Closed-walk bounds for the Γ-matrix Kitaev model on the square-kagome lattice with the diagonals of its squares, K = (1, 1, 1)

Spins 3/2, each with five anticommuting Hermitian matrices Γ that square to 1, sit on the infinite square-kagome lattice with the diagonals of its squares. Its 2D cell has six sites (A1 to A4, B1, B2), and B2(−1,0) is B2 shifted by (−1,0) cells. Each cell's 14 bonds form three symmetry classes:
class 1, K₁ = 1: A1–B1, A1–B2(−1,0), A2–B1(0,−1), A2–B2, A3–B1(0,−1), A3–B2(−1,0), A4–B1, A4–B2 (making a connected net)
class 2, K₂ = 1: A1–A3, A1–A4, A2–A3, A2–A4 (making squares)
class 3, K₃ = 1: A1–A2, A3–A4 (diagonals, making dimers)
A site uses a different Γ for each of its bonds in H = Σ K ΓᵢΓⱼ. Bound the ground-state energy per site, e, without assuming a flux sector.

Bounds are rounded outwards (lower ones down, upper ones up). Gaps come from the printed bounds.

Kitaev's mapping turns H into free Majorana fermions with conserved bond signs uᵢⱼ = −uⱼᵢ = ±1. For the best signs, e = −⟨|ε|⟩/2, averaged over the eigenvalues ε of Mᵢⱼ = iKuᵢⱼ. Row sums show |ε| ≤ 5. The moments μₙ = ⟨εⁿ⟩ count closed walks, and odd loops cancel against their reverses. Let w₁, w₂, w₃, w₄, w₅, w₆ be the mean product of iu around these loops, from −1 (π flux) to 1:
w₁: A1–A3–A4–B1, eight squares a cell
w₂: A1–A2–A4–A3, two squares a cell
w₃: A1–A3–A2–A4, one square a cell
w₄: A1–A3–A2–B2–A4–B1, four hexagons a cell
w₅: A1–A2–B1(0,−1)–A3–A4–B1, two hexagons a cell
w₆: A1–A3–B1(0,−1)–A2–A4–B1, two hexagons a cell
With ΣK² = 5 at A1 and 4 at B1,
  μ₂ = 14/3
  μ₄ = 118/3 + (32/3)w₁ + (8/3)w₂ + (4/3)w₃
  μ₆ = 1166/3 + 224w₁ + 56w₂ + 28w₃ + 8w₄ + 4w₅ + 4w₆
  μ₈ = 12434/3 + 3648w₁ + (2672/3)w₂ + (1304/3)w₃ + (640/3)w₄ + (352/3)w₅ + (352/3)w₆ + 112v
where −1 ≤ v ≤ 1 averages the 22 further loops a cell that 8 steps can trace.

Cauchy–Schwarz gives e ≥ −√μ₂/2 ≥ −1.0802. An even polynomial that touches t = |ε| from above at 3/2 and 5/2 uses more:
  17775 + 15244t² − 1328t⁴ + 64t⁶ − 30720t = (2t − 3)²(2t − 5)²(79 + 32t + 4t²) ≥ 0.
Averaging gives 30720⟨|ε|⟩ ≤ 184661/3 + (512/3)w₁ + (128/3)w₂ + (64/3)w₃ + 512w₄ + 256w₅ + 256w₆, which is at most 188437/3, at w₁ = 1, w₂ = 1, w₃ = 1, w₄ = 1, w₅ = 1 and w₆ = 1. So e ≥ −188437/184320 > −1.0224.

For a trial sector, take u = 1 along each bond as listed, but −1 on A1–B2(−1,0), A2–A4 and A1–A2, repeated in every cell. Then w₁ = −1, w₂ = 1, w₃ = −1, w₄ = 1, w₅ = 1 and w₆ = 1, and this sector has μ₄ = 30 and μ₆ = 626/3. Hölder's inequality gives e ≤ −√(μ₂³/μ₄)/2 ≤ −0.9202, and polynomials under |ε| of degree 8, 12 and 60 give −0.9693, −0.9969 and −1.0025. An uncertified band sum is −1.0026.

Any even polynomial above |ε| on [0, 5] bounds e from below once every loop is given its worst flux. A linear program picks one of each degree, and Sturm's theorem checks it. The last two columns describe the uncertified optimum, and like the gap they use the loop relations.
degree | loop types | e ≥ | with loop relations | relative gap to −1.0025 | touches at t | w₁, w₂, w₃, w₄
2 | 0 | −1.0802 | −1.0802 | 7.8% | 2.2 | –
4 | 3 | −1.0736 | −1.0609 | 5.8% | 2.1, 5.0 | −1, 1, −1
6 | 6 | −1.0122 | −1.0122 | 0.97% | 1.2, 2.7 | −0.95, 1, −1, 1
8 | 12 | −1.0122 | −1.0100 | 0.75% | 1.1, 2.6, 5.0 | −1, 1, −1, 1
10 | 42 | −1.0122 | −1.0049 | 0.24% | 0.9, 2.5, 3.0 | −0.99, 1, −1, 1
12 | 299 | −1.0122 | −1.0042 | 0.17% | 0.9, 2.3, 2.8, 5.0 | −0.99, 1, −1, 1
Two loops of type 1 merge into one of type 2, whose sign is their product. That relation requires −2w₁ − w₂ ≤ 1. Without the relations, the optimum at degree 4 has w₁ = −1 and w₂ = −1, which makes the left side 3.

The best lower bound is the table's entry for degree 12 with loop relations, from a separate polynomial that isn't printed. So −1.0042 ≤ e ≤ −1.0025. At degree 12 with the loop relations, w₁ ≥ −0.9 would force e ≥ −1.0023, so over 95% of those squares have π flux; and w₂ ≤ 0.8 would force e ≥ −1.0023, so over 90% of those squares have zero flux; and w₃ ≥ −0.8 would force e ≥ −1.0023, so over 90% of those squares have π flux. Only w₁, w₂ and w₃ were tested in this way.